Two-electron density-matrix bounds for doublet AgC, (11e, 8o)

The bond length is set to 1.97 Å. H is the Coulomb Hamiltonian of 11 electrons in the 8 natural orbitals of a ²B₁ CASSCF/def2-TZVP (core potential on Ag) solution, with 7 inner orbitals (4 a₁, 1 a₂, 1 b₁, 1 b₂) kept full. This finite model is defined by its integrals in double precision, and its lower bounds say nothing about the continuum.

Orbitals (C2v labels; main atomic weights):
1 (a₁): Ag 4dσ
2 (b₁), 3 (b₂): Ag 4dπ
4 (a₁): σ on C; C 2s 87%, Ag 5s 9%
5 (a₁): σ; C 2p 64%, Ag 5s 22%
6 (b₁): C 2pπ
7 (a₁): σ*; Ag 5s 55%, C 2p 32%
8 (b₂): C 2pπ

The determinant Φ with occupations |22222100⟩ and unpaired spins up lies at −183.7717 hartree. E is H's lowest doublet eigenvalue, in millihartree (mEh) from there, and −E will be called the correlation energy. How closely does each positivity condition bound E, and what does it forbid?

Energy bounds are rounded outwards (lower ones down, upper ones up). The gaps and percentages that follow come from the printed numbers, and are rounded down where marked ≥.

⟨H⟩ is linear in the one- and two-electron density matrices (the moments), so its minimum under conditions that every state obeys is a lower bound, here certified in interval arithmetic. The minimizing moments are called the optimum. With annihilators a, occupations n = a†a and their total N, ⟨B†B⟩ ≥ 0 for any linear combination B of monomials aa (D), a†a† (Q) or a†a (G). For aaa (T1) or a†aa (T2), the three-electron terms cancel in ⟨B†B + BB†⟩ ≥ 0. With S_z = S = 1/2, the sum rules are ⟨X(N↑ − 6)⟩ = ⟨X(N↓ − 5)⟩ = ⟨XS₊⟩ = 0 for X = 1 or a†a. They fix 15 ↑↑, 30 ↑↓ and 10 ↓↓ electron pairs, and 1, 6 and 3 hole pairs. The 876 distinct moments fill blocks of these sizes.
operators | A₁ | A₂ | B₁ | B₂
D, Q, ΔS_z = 0 | 24 | 8 | 16 | 16
D, Q, ΔS_z = ±1 | 8 | 4 | 8 | 8
G, ΔS_z = 0 | 48 | 16 | 32 | 32
G, ΔS_z = ±1 | 24 | 8 | 16 | 16
T1, ΔS_z = ±1/2 | 64 | 48 | 56 | 56
T1, ΔS_z = ±3/2 | 12 | 16 | 14 | 14
T2, ΔS_z = ±1/2 | 224 | 144 | 184 | 184
T2, ΔS_z = ±3/2 | 64 | 48 | 56 | 56

H couples Φ by V = 106 mEh to a function with occupations |22220120⟩ that lies Δ = 533 above it, so those two alone reach about Δ/2 − √(V² + Δ²/4) = −20. Full CI (252 ²B₁ functions) gives a state Ψ with the leading weights |22222100⟩ 0.914, |22220120⟩ 0.031, |22220102⟩ 0.0098, |22211102⟩ 0.0092, |22202102⟩ 0.0084, |22221110⟩ 0.0073 and occupations 1.997, 1.997, 1.992, 1.961, 1.887, 1.003, 0.098, 0.065. Ψ proves E ≤ −56.699 and is numerically exact, so a lower bound's gap to that is its own slack. Among cheaper upper bounds, CISD (57 functions) gives −54.0, CISDT (152 functions) gives −55.24 and CISDTQ (234 functions) gives −56.692, with excitations counted by orbital occupations.

In the ladder, Pauli caps each spin orbital at one electron. An eigenvalue is the least value of a condition's mean square over B with coefficients of norm 1, and the last column has those below −10⁻⁵ of the next two conditions, at each optimum.
conditions | E ≥ | gap | gap over −E | seconds | eigenvalues
D | −9395 | 9338.301 | 16470% | 0.4 | Q −4.5, G −25
D+Pauli | −7915 | 7858.301 | 13860% | 0.3 | Q −1.0, G −8.6
DQ | −244.1 | 187.401 | 331% | 0.3 | G −0.94, T1 −0.36
DG | −87.4 | 30.701 | 54% | 0.5 | Q −0.080, T1 −0.065
DQG | −61.29 | 4.591 | 8.1% | 0.6 | T1 −0.0070, T2 −0.012
DQG+T1 | −59.61 | 2.911 | 5.1% | 1.1 | T2 −0.0051
DQG+T2 | −56.933 | 0.234 | 0.41% | 6.7 | T1 −0.00016
DQG+T1+T2 | −56.929 | 0.230 | 0.41% | 7.4 | –

D alone lets orbital 1 [Ag 4dσ] hold 4.98 electrons, and Pauli closes 16% of the D gap.

The D+Pauli optimum violates Q, for example on orbitals 2, 3 [Ag 4dπ]. For B = a†₂↑a†₃↑, B†B = (1−n₂↑)(1−n₃↑) = 1 − n₂↑ − n₃↑ + n₂↑n₃↑ has the rounded mean 0.000 in Ψ, but −0.995 in that optimum. In all, Q closes 98% of the D+Pauli gap. Imposing this inequality alone gives E ≥ −7851, or 0.8% of the gain from Q. All of Q on these 2 orbitals gives E ≥ −7279, or 8.3% of that gain.

The DQ optimum violates G, for example on orbital 6 [C 2pπ]. For B = a†₆↑a₆↓, B†B = (1−n₆↑)n₆↓ = n₆↓ − n₆↑n₆↓ has the mean 0.007 in Ψ, but −0.066 in that optimum. In all, G closes 98% of the DQ gap. Imposing this inequality alone gives E ≥ −242.9, or 0.7% of the gain from G.

The DG optimum violates Q, for example on orbitals 3 [Ag 4dπ] and 8 [C 2pπ]. For B = a†₃↑a†₈↑, B†B = (1−n₃↑)(1−n₈↑) = 1 − n₃↑ − n₈↑ + n₃↑n₈↑ has the rounded mean 0.000 in Ψ, but −0.010 in that optimum. In all, Q closes 85% of the DG gap. Imposing this inequality alone gives E ≥ −87.1, or 1.1% of the gain from Q. All of Q on these 2 orbitals gives E ≥ −86.3, or 4.2% of that gain.

The DQG optimum violates T1, for example on orbitals 6, 8 [C 2pπ]. For B = a₈↑a₆↓a₆↑ (braces are anticommutators), {B†, B} = n₆↑n₆↓n₈↑ + (1−n₆↑)(1−n₆↓)(1−n₈↑) = 1 − n₆↑ − n₆↓ − n₈↑ + n₆↑n₆↓ + n₆↑n₈↑ + n₆↓n₈↑ has the rounded mean 0.000 in Ψ, but −0.005 in that optimum. In all, T1 closes 37% of the DQG gap. Imposing this inequality alone gives E ≥ −61.19, or 6.0% of the gain from T1. All of T1 on these 2 orbitals gives E ≥ −61.19, or 6.0% of that gain.

The DQG optimum violates T2, for example on orbitals 4 [σ on C], 5 [σ], 6 [C 2pπ] and 7 [σ*]. Take B₁ = a†₆↓a₇↑a₄↑ and B₂ = a†₆↓a₇↑a₅↑.
rounded mean of | Ψ | DQG
{B₁†, B₁} = n₄↑(1−n₆↓)n₇↑ + (1−n₄↑)n₆↓(1−n₇↑) = n₆↓ − n₄↑n₆↓ + n₄↑n₇↑ − n₆↓n₇↑ | 0.0386 | 0.0338
{B₂†, B₂} = n₅↑(1−n₆↓)n₇↑ + (1−n₅↑)n₆↓(1−n₇↑) | 0.0059 | 0.0012
{B₁†, B₂} = [(1−n₆↓)n₇↑ − n₆↓(1−n₇↑)]a†₄↑a₅↑ = −(n₆↓ − n₇↑)a†₄↑a₅↑ | 0.0116 | 0.0124
In the last column the cross term's size exceeds the Cauchy–Schwarz limit √(0.0338×0.0012) = 0.0064. For B = B₁ − 2B₂, ⟨B†B + BB†⟩ = 0.0338 + 4×0.0012 − 4×0.0124 = −0.0110, against 0.0158 in Ψ. In all, T2 closes 95% of the DQG gap. Imposing this 2×2 block alone gives E ≥ −61.25, or 0.9% of the gain from T2. All of T2 on these 4 orbitals gives E ≥ −60.34, or 22% of that gain.

The DQG+T1 optimum violates T2, for example on orbitals 4 [σ on C], 5 [σ] and 8 [C 2pπ]. Take B₁ = a†₈↑a₅↓a₄↓, B₂ = a†₄↑a₈↓a₅↓ and B₃ = a†₄↑a₈↓a₄↓.
rounded mean of | Ψ | DQG+T1
{B₁†, B₁} = n₄↓n₅↓(1−n₈↑) + (1−n₄↓)(1−n₅↓)n₈↑ = n₈↑ + n₄↓n₅↓ − n₄↓n₈↑ − n₅↓n₈↑ | 0.9211 | 0.9120
{B₂†, B₂} = (1−n₄↑)n₅↓n₈↓ + n₄↑(1−n₅↓)(1−n₈↓) | 0.0482 | 0.0524
{B₃†, B₃} = (1−n₄↑)n₄↓n₈↓ + n₄↑(1−n₄↓)(1−n₈↓) | 0.0081 | 0.0053
{B₁†, B₂} = [n₅↓ + (1−n₅↓)]a†₄↑a†₄↓a₈↓a₈↑ = a†₄↑a†₄↓a₈↓a₈↑ | −0.0942 | −0.0957
{B₁†, B₃} = −[n₄↓ + (1−n₄↓)]a†₄↑a†₅↓a₈↓a₈↑ = −a†₄↑a†₅↓a₈↓a₈↑ | 0.0623 | 0.0613
{B₂†, B₃} = [(1−n₄↑)n₈↓ − n₄↑(1−n₈↓)]a†₅↓a₄↓ = −(n₄↑ − n₈↓)a†₅↓a₄↓ | −0.0178 | −0.0160
For B = B₁ − 4B₂ − 17B₃, the last column gives ⟨B†B + BB†⟩ = 0.9120 + 16×0.0524 + 289×0.0053 + 8×0.0957 − 34×0.0613 − 136×0.0160 = −0.2125, against 0.2478 in Ψ. In all, T2 closes 92% of the DQG+T1 gap. Imposing this 3×3 block alone gives E ≥ −59.58, or 1.1% of the gain from T2. All of T2 on these 3 orbitals gives E ≥ −59.46, or 5.6% of that gain.

The optima's moments, here and above, are uncertified. In this selection, n with no arrow counts both spins, and S is an orbital's spin.
rounded mean of | Ψ | DQG+T1+T2 | DQG+T1 | DQG | DQ
n₁ | 1.997 | 1.997 | 1.994 | 1.995 | 1.769
n₂ | 1.997 | 1.997 | 1.995 | 1.995 | 1.778
n₃ | 1.992 | 1.991 | 1.988 | 1.986 | 1.622
n₄ | 1.961 | 1.961 | 1.960 | 1.957 | 1.908
n₅ | 1.887 | 1.885 | 1.871 | 1.861 | 1.469
n₆ | 1.003 | 1.003 | 1.005 | 1.004 | 1.336
n₇ | 0.098 | 0.099 | 0.105 | 0.106 | 0.429
n₈ | 0.065 | 0.067 | 0.083 | 0.095 | 0.690
a†₇↑a†₇↓a₅↓a₅↑ | −0.171 | −0.171 | −0.170 | −0.173 | −0.378
a†₈↑a†₈↓a₅↓a₅↑ | −0.096 | −0.097 | −0.102 | −0.118 | −0.041
a†₈↑a†₈↓a₄↓a₄↑ | −0.094 | −0.094 | −0.096 | −0.102 | −0.064
S₄·S₅ | −0.010 | −0.010 | −0.009 | −0.008 | −0.024
S₆·S₇ | −0.005 | −0.005 | −0.007 | −0.008 | 0.065

So −56.929 ≤ E ≤ −56.699. CISD provably holds at least 54.0/61.29 ≥ 88.1% of the correlation energy by DQG, and 54.0/56.929 ≥ 94.8% by DQG+T1+T2.